Casimir bounds for a Heisenberg magnet on an infinite decorated chain of four sites per cell

Site i has spin sᵢ and spin vector Sᵢ (ħ = 1). H is the sum of h over all shifts of the site numbers by multiples of 4. Enclose the ground-state energy per cell, e₀, for
  (a) h = S₁·S₃ + S₁·S₄ + S₂·S₃ + S₂·S₄ + S₂·S₆ + S₃·S₈, with spin 1/2 on sites 1 and 2; 5/2 on sites 3 and 4
  (b) h = S₁·S₃ + 2S₁·S₄ + S₂·S₃ + 2S₂·S₄ + S₂·S₆ + 2S₃·S₈, with all spins 1/2
  (c) h = 2S₁·S₃ + S₁·S₄ + 2S₂·S₃ + S₂·S₄ + S₂·S₆ + S₃·S₈, with spin 3/2 on sites 1 and 4; 1/2 on sites 2 and 3

Bounds are rounded outwards (lower ones down, upper ones up). Percentages come from the rounded numbers as printed.

(a) Giving each term its own lowest eigenvalue, e₀ ≥ −33/2. Larger blocks can do better, and the addition of angular momenta solves some of them. Translates of a term count as the same term.

If the spins of two groups of sites add up to p ≥ q, the scalar product of their spin vectors is at least −q(p + 1). Allowing stars (a site with some of its neighbours), write h as the sum of the left sides in
  (1/2)S₁·(S₃ + S₄) ≥ −(1/2)·(1/2)·6 = −3/2
  (1/2)S₆·(S₂ + S₇ + S₈ + S₁₀) ≥ −(1/2)·(1/2)·7 = −7/4
  (1/2)S₃·(S₁ + S₂ + S₈) ≥ −(1/2)·(5/2)·(9/2) = −45/8
  (1/2)S₈·(S₃ + S₅ + S₆) ≥ −45/8
The shared terms add up: 1/2 + 1/2 = 1 for S₁·S₃, S₁·S₄, S₂·S₃, S₂·S₄, S₃·S₈; (1/2)·2 = 1 for S₂·S₆. So e₀ ≥ −29/2 = −14.5. Allowing bipartite blocks (two groups with every bond between them) gains nothing.

For an upper bound, take the state, repeated every eight sites, with
  S₆ + S₁₂ (spin 3) and S₇ + S₉ + S₁₀ (spin 7/2) coupled to spin 1/2 down, with scalar product −27/2 and ⟨S₆ᶻ⟩ = 1/6, ⟨S₇ᶻ⟩ = −15/14, ⟨S₉ᶻ⟩ = ⟨S₁₀ᶻ⟩ = −3/14, ⟨S₁₂ᶻ⟩ = 5/6
  S₈ and S₃ + S₅ (spin 3) coupled to spin 1/2 up, with scalar product −10 and ⟨S₃ᶻ⟩ = 10/9, ⟨S₅ᶻ⟩ = 2/9, ⟨S₈ᶻ⟩ = −5/6
In a group of sites at its largest spin p, Sᵢ acts as sᵢ/p times the group's spin, and an inner bond gives sᵢsⱼ. The moments follow from a rule: if spins p and q are coupled to total spin S with Sᶻ = S, the first has the mean z component [S(S+1) + p(p+1) − q(q+1)]/(2S + 2). A bond between separate factors of the state gives ⟨Sᵢᶻ⟩⟨Sⱼᶻ⟩. Two cells give e₀ ≤ [(−3/14)·(10/9) − 45/28 + (−3/14)·(10/9) − 45/28 + (−3/14)·(1/6) − 25/3 + (2/9)·(−15/14) − 5/3 − 45/28 + (1/6)·(−5/6) − 9/28 − 225/28]/2 = −6065/504 ≤ −12.0337.

Hence −14.5 ≤ e₀ ≤ −12.0337, a gap of 20% of the trial energy's depth below the spectrum's mean (at 0).

(b) Term by term, e₀ ≥ −27/4.

Allowing stars, write h as the sum of the left sides in
  (1/2)S₁·(S₃ + S₄) ≥ −(1/2)·(1/2)·2 = −1/2
  (1/2)S₆·(S₂ + S₇ + S₈ + S₁₀) ≥ −(1/2)·(1/2)·3 = −3/4
  (1/2)S₃·(S₁ + S₂ + S₈) ≥ −(1/2)·(1/2)·(5/2) = −5/8
  (3/2)S₈·(S₃ + S₅ + S₆) ≥ −(3/2)·(1/2)·(5/2) = −15/8
Here 1/2 + 1/2 = 1 for S₁·S₃, S₂·S₃; 1/2 + 3/2 = 2 for S₁·S₄, S₂·S₄, S₃·S₈; (1/2)·2 = 1 for S₂·S₆. So e₀ ≥ −15/4 = −3.75. Allowing bipartite blocks gains nothing.

For an upper bound, take the state, repeated every eight sites, with
  S₃ + S₅ + S₆ (spin 3/2) and S₈ coupled to spin 1 up, with scalar product −5/4 and ⟨S₃ᶻ⟩ = ⟨S₅ᶻ⟩ = ⟨S₆ᶻ⟩ = 5/12, ⟨S₈ᶻ⟩ = −1/4
  S₇ + S₉ + S₁₀ (spin 3/2) and S₁₂ coupled to spin 1 down, with scalar product −5/4 and ⟨S₇ᶻ⟩ = ⟨S₉ᶻ⟩ = ⟨S₁₀ᶻ⟩ = −5/12, ⟨S₁₂ᶻ⟩ = 1/4
Two cells give e₀ ≤ [(−5/12)·(5/12) + 2·(−5/12) + (−5/12)·(5/12) + 2·(−5/12) + (−5/12)·(5/12) + 2·(−5/12) + (5/12)·(−5/12) + 2·(−5/12) + (5/12)·(−5/12) + 2·(−5/12) + (5/12)·(−5/12) + 2·(−5/12)]/2 = −145/48 ≤ −3.0208.

Hence −3.75 ≤ e₀ ≤ −3.0208, a gap of 24% of the trial energy's depth below the spectrum's mean (at 0). A ring of 12 sites gives −3.382 (uncertified).

(c) Term by term, e₀ ≥ −11.

Allowing stars, write h as the sum of the left sides in
  (1/2)S₁·(S₃ + S₄) ≥ −(1/2)·(3/2)·3 = −9/4
  (1/2)S₆·(S₂ + S₇ + S₈ + S₁₀) ≥ −(1/2)·(1/2)·4 = −1
  S₃·(S₁ + S₂) ≥ −(1/2)·3 = −3/2
  (1/2)S₃·(S₁ + S₂ + S₈) ≥ −(1/2)·(1/2)·(9/2) = −9/8
  (1/2)S₈·(S₃ + S₅ + S₆) ≥ −(1/2)·(3/2)·(7/2) = −21/8
Here 1/2 + 1 + 1/2 = 2 for S₁·S₃, S₂·S₃; 1/2 + 1/2 = 1 for S₁·S₄, S₂·S₄, S₃·S₈; (1/2)·2 = 1 for S₂·S₆. So e₀ ≥ −17/2 = −8.5. Allowing bipartite blocks gains nothing.

For an upper bound, take the state, repeated every four sites, with
  S₁ + S₂ (spin 2) and S₃ + S₄ (spin 2) coupled to spin 0, with scalar product −6
This gives ⟨h⟩ = 2·(−9/8) − 27/8 + 2·(−3/8) − 9/8 = −15/2 = −7.5.

Hence −8.5 ≤ e₀ ≤ −7.5, a gap of 13% of the trial energy's depth below the spectrum's mean (at 0).